Proving Temple's hypothesis for ¹A₁, ³B₂ and ¹B₂ in He₂H₃⁵⁺ (fan of three triangles, R = 1.5 bohr)

Two electrons move in the continuum around fixed nuclei: He(1), H(2), H(3) and He(2) follow each other at steps of 60° on a circle of radius R about H(1), where R = 1.5. In atomic units Ĥ = h₁ + h₂ + 1/r₁₂, with h = −∇²/2 − 1/r_H(1) − 2/r_He(1) − 1/r_H(2) − 1/r_H(3) − 2/r_He(2). Energies omit the nuclear repulsion, 3·1/1.5 + 4·2/1.5 + 2·2/2.598 + 4/3 ≈ 10.206. The point group is C2v, with H(1) at (0, 0, −0.37), He(1) at (0, 1.50, −0.37) and H(2) at (0, 0.75, 0.93) and the others placed by symmetry. In each of the sectors ¹A₁ (totally symmetric), ³B₂ (transforming like y) and ¹B₂, the levels are E₀ ≤ E₁ ≤ …, with each multiplet counted once. How much repulsion must a bound on E₁ keep for Temple's inequality to bound E₀?

Bounds are rounded outwards (lower ones and ρ down, upper ones up). Gaps and widths come from the printed numbers, and the gaps are rounded up.

For a normalized ψ of K symmetrized correlated Gaussians, λ = ⟨Ĥ⟩ is an upper bound and r = (Ĥ − λ)ψ is the residual. If λ < ρ ≤ E₁, then (Ĥ − E₀)(Ĥ − ρ) ≥ 0, which gives Temple's E₀ ≥ λ − ‖r‖²/(ρ − λ). Even with half its kinetic energy, h is certified to stay above −7.7. So with T the electrons' kinetic energy and any s > 0, Ĥ + c ≥ (T + s)/2 for c = 15.4 + s/2. Dividing the product by Ĥ + c discounts the residual's short wavelengths, and gives the weighted bound E₀ ≥ λ − μ(ρ + c)/(ρ − λ) for a certified μ ≥ 2⟨r|(T + s)⁻¹|r⟩. Both norms are rounded up far enough to cover the rounding of λ.

The states of h below −1.17 are counted by the eigenvalues above 1 of its Birman–Schwinger kernel. Expanding that in 1925 Sturmians, with a bound on the rest, shows that eigenvalue number 28 is at most 0.988, so there are only 27: 11×a₁ + 7×b₂ + 6×b₁ + 3×a₂. Gaussian orbitals |i⟩ approximate those, and b₂ + a₁ + a₂ more allow for correlation. Bounds on their residuals prove h ≥ Σ eᵢ|i⟩⟨i| − 1.17(1 − P), where P projects on all 30. These are the main ones used below, with their radius about the centre of charge, their mean inverse distance from each kind of centre (which shows where they sit) and their e:

orbital | √⟨r²⟩ | ⟨1/r_H(1)⟩ | ⟨1/r_He(1)⟩ | ⟨1/r_H(2)⟩ | e
1a₁ | 1.34 | 1.02 | 0.93 | 0.71 | −4.773
1b₂ | 1.60 | 0.71 | 1.18 | 0.60 | −4.424
2a₁ | 1.54 | 0.78 | 0.88 | 0.84 | −3.630
3a₁ | 1.52 | 1.14 | 0.64 | 0.71 | −3.190
2b₂ | 1.8 | 0.59 | 0.63 | 0.95 | −2.781
3b₂ | 2.6 | 0.54 | 0.54 | 0.47 | −2.064
7a₁ | 2.9 | 0.41 | 0.44 | 0.45 | −1.752
7b₂ | 4.2 | 0.35 | 0.33 | 0.31 | −1.231

Without repulsion a configuration has its bare energy, the sum of its e. A state with an electron outside P is only known to lie above −4.773 − 1.17 = −5.943, a ceiling on every bound from these orbitals. Bazley's projection restores part of the repulsion: by Cauchy–Schwarz, 1/r₁₂ is at least the operator that is (Q r₁₂ Q)⁻¹ on a set Q of configurations and 0 elsewhere, so that replacement lowers every level. A bound is set either by an eigenvalue of the matrix inside Q or by something left outside. Q starts from the lowest two configurations. Each later step adds the lowest one outside if that holds the bound down, and otherwise the one that gains most at that step. The first few give a certificate: with their bare energies D on a diagonal and a rounded matrix M ≥ Q r₁₂ Q, completing squares in D + M⁻¹ − x leaves as many negative ones as there are eigenvalues below x. That is done with the exact M⁻¹ and shown rounded, without terms under 0.0005, and rounding M and x can leave it a little below the table's row for the same configurations. The conclusions use each table's last row, and not these short certificates. Each table also shows how far below λ the two bounds on E₀ fall with that ρ, rounded up.

¹A₁ has 12·13/2 (a₁⊗a₁) + 8·9/2 (b₂⊗b₂) + 6·7/2 (b₁⊗b₁) + 4·5/2 (a₂⊗a₂) = 145 configurations. With K = 256 (110 s), λ = −8.888110, ‖r‖² = 0.105, s = 2, c = 16.4 and μ = 1.80×10⁻⁵.

added to Q | its bare energy | ρ set by | ρ | ρ − λ | Temple gap | weighted gap
nothing |  | (1b₂)² | −8.848 | 0.040110 | 2.62 | 0.003390
(1a₁)² | −4.773 − 4.773 = −9.546 | (1b₂)² | −8.848 | 0.040110 | 2.62 | 0.003390
(1b₂)² | −4.424 − 4.424 = −8.848 | 1a₁ 2a₁ | −8.403 | 0.485110 | 0.217 | 0.000297
1a₁ 2a₁ | −4.773 − 3.630 = −8.403 | Q's matrix | −8.230 | 0.658110 | 0.160 | 0.000224
(2a₁)² | −3.630 − 3.630 = −7.260 | Q's matrix | −8.211 | 0.677110 | 0.156 | 0.000218
1b₂ 3b₂ | −4.424 − 2.064 = −6.488 | Q's matrix | −8.201 | 0.687110 | 0.153 | 0.000215
(3a₁)² | −3.190 − 3.190 = −6.380 | Q's matrix | −8.196 | 0.692110 | 0.152 | 0.000214
all 145 |  | Q's matrix | −8.162 | 0.726110 | 0.145 | 0.000205

Dropping the repulsion already gives ρ > λ. For the first three, with x = −8.231:

rows of M | rows of M⁻¹, to four decimals | diagonal of D + M⁻¹ − x
1.704  −0.612  0.197 | 0.6609  0.2039  −0.0071 | −0.6541
−0.612  1.964  −0.579 | 0.2039  0.6281  0.1879 | 0.0111
0.197  −0.579  1.722 | −0.0071  0.1879  0.6447 | 0.4727

The quadratic form is about −0.654(v₁ − 0.312v₂ + 0.011v₃)² + 0.473(v₃ + 0.393v₂)² + 0.0017v₂². Outside Q nothing is below 1a₁ 3a₁ at −7.963, so E₁ ≥ −8.231, against the table's −8.230.

³B₂ has 12·8 (a₁⊗b₂) + 6·4 (b₁⊗a₂) = 120 configurations. With K = 256 (120 s), λ = −8.7520225, ‖r‖² = 0.0893, s = 2, c = 16.4 and μ = 6.74×10⁻⁶.

added to Q | its bare energy | ρ set by | ρ | ρ − λ | Temple gap | weighted gap
nothing |  | 1b₂ 2a₁ | −8.054 | 0.6980225 | 0.128 | 0.0000806
1a₁ 1b₂ | −4.773 − 4.424 = −9.197 | 1b₂ 2a₁ | −8.054 | 0.6980225 | 0.128 | 0.0000806
1b₂ 2a₁ | −4.424 − 3.630 = −8.054 | 1b₂ 3a₁ | −7.614 | 1.1380225 | 0.0785 | 0.0000521
1b₂ 3a₁ | −4.424 − 3.190 = −7.614 | Q's matrix | −7.603 | 1.1490225 | 0.0778 | 0.0000517
2a₁ 2b₂ | −3.630 − 2.781 = −6.411 | Q's matrix | −7.594 | 1.1580225 | 0.0772 | 0.0000513
2a₁ 3b₂ | −3.630 − 2.064 = −5.694 | Q's matrix | −7.586 | 1.1660225 | 0.0766 | 0.0000510
2a₁ 7b₂ | −3.630 − 1.231 = −4.861 | Q's matrix | −7.584 | 1.1680225 | 0.0765 | 0.0000509
all 120 |  | Q's matrix | −7.571 | 1.1810225 | 0.0757 | 0.0000504

Dropping the repulsion already gives ρ > λ. For the first three, with x = −7.606:

rows of M | rows of M⁻¹, to four decimals | diagonal of D + M⁻¹ − x
2.49  −0.46  −0.40 | 0.4291  0.0821  0.0768 | −1.1619
−0.46  2.34  0.07 | 0.0821  0.4435  0.0008 | −0.0045
−0.40  0.07  2.16 | 0.0768  0.0008  0.4772 | 0.4692

The quadratic form is about −1.162(v₁ − 0.071v₂ − 0.066v₃)² + 0.474(v₃ + 0.013v₂)² + 0.0012v₂². Outside Q nothing is below 1a₁ 2b₂ at −7.554, so E₁ ≥ −7.606, against the table's −7.603.

¹B₂ has 12·8 (a₁⊗b₂) + 6·4 (b₁⊗a₂) = 120 configurations. With K = 256 (110 s), λ = −8.256374, ‖r‖² = 0.105, s = 5, c = 17.9 and μ = 1.76×10⁻⁵.

added to Q | its bare energy | ρ set by | ρ | ρ − λ | Temple gap | weighted gap
nothing |  | 1b₂ 2a₁ | −8.054 | 0.202374 | 0.519 | 0.000857
1a₁ 1b₂ | −4.773 − 4.424 = −9.197 | 1b₂ 2a₁ | −8.054 | 0.202374 | 0.519 | 0.000857
1b₂ 2a₁ | −4.424 − 3.630 = −8.054 | 1b₂ 3a₁ | −7.614 | 0.642374 | 0.164 | 0.000282
1b₂ 3a₁ | −4.424 − 3.190 = −7.614 | 1a₁ 2b₂ | −7.554 | 0.702374 | 0.150 | 0.000260
1a₁ 2b₂ | −4.773 − 2.781 = −7.554 | Q's matrix | −7.438 | 0.818374 | 0.129 | 0.000225
2a₁ 2b₂ | −3.630 − 2.781 = −6.411 | Q's matrix | −7.432 | 0.824374 | 0.128 | 0.000224
1b₂ 7a₁ | −4.424 − 1.752 = −6.176 | Q's matrix | −7.427 | 0.829374 | 0.127 | 0.000223
all 120 |  | Q's matrix | −7.405 | 0.851374 | 0.124 | 0.000217

Dropping the repulsion already gives ρ > λ. For the first three, with x = −7.425:

rows of M | rows of M⁻¹, to four decimals | diagonal of D + M⁻¹ − x
1.256  −0.356  −0.090 | 0.8527  0.1832  0.0638 | −0.9193
−0.356  1.745  −0.252 | 0.1832  0.6235  0.0902 | −0.0055
−0.090  −0.252  1.925 | 0.0638  0.0902  0.5343 | 0.3453

The quadratic form is about −0.919(v₁ − 0.199v₂ − 0.069v₃)² + 0.350(v₃ + 0.294v₂)² + 0.0007v₂². Outside Q nothing is below 1a₁ 2b₂ at −7.554, so E₁ ≥ −7.554.

Below, E₀ is enclosed by λ and the smallest gap. Separate Ritz calculations bound E₁ from above. The width of E₀'s enclosure is given relative to the ionization energy (the ion's ground energy, from a separate trial function, less this level's upper bound: −4.769 + 8.888 = 4.119 for ¹A₁, −4.769 + 8.752 = 3.983 for ³B₂, −4.769 + 8.256 = 3.487 for ¹B₂).

sector | leading configurations of E₀ → E₁ (uncertified) | E₀ | width | E₁ | E₁ − E₀
¹A₁ | (1a₁)² (86%) → (1b₂)² (67%) | [−8.888315, −8.888110] | 0.0050% | [−8.162, −8.093] | [0.726, 0.796]
³B₂ | 1a₁ 1b₂ (99%) → 1b₂ 2a₁ (97%) | [−8.7520729, −8.7520225] | 0.0013% | [−7.571, −7.545] | [1.181, 1.208]
¹B₂ | 1a₁ 1b₂ (91%) → 1b₂ 2a₁ (59%) | [−8.256591, −8.256374] | 0.0062% | [−7.405, −7.344] | [0.851, 0.913]

The second Ritz value of ψ's Gaussians, −7.339 in ¹B₂, is above E₁ and would be a false ρ. The lowest triplet is ³B₂, as the same methods give ³A₁ ≥ −7.876, ³B₁ ≥ −7.100 and ³A₂ ≥ −6.785.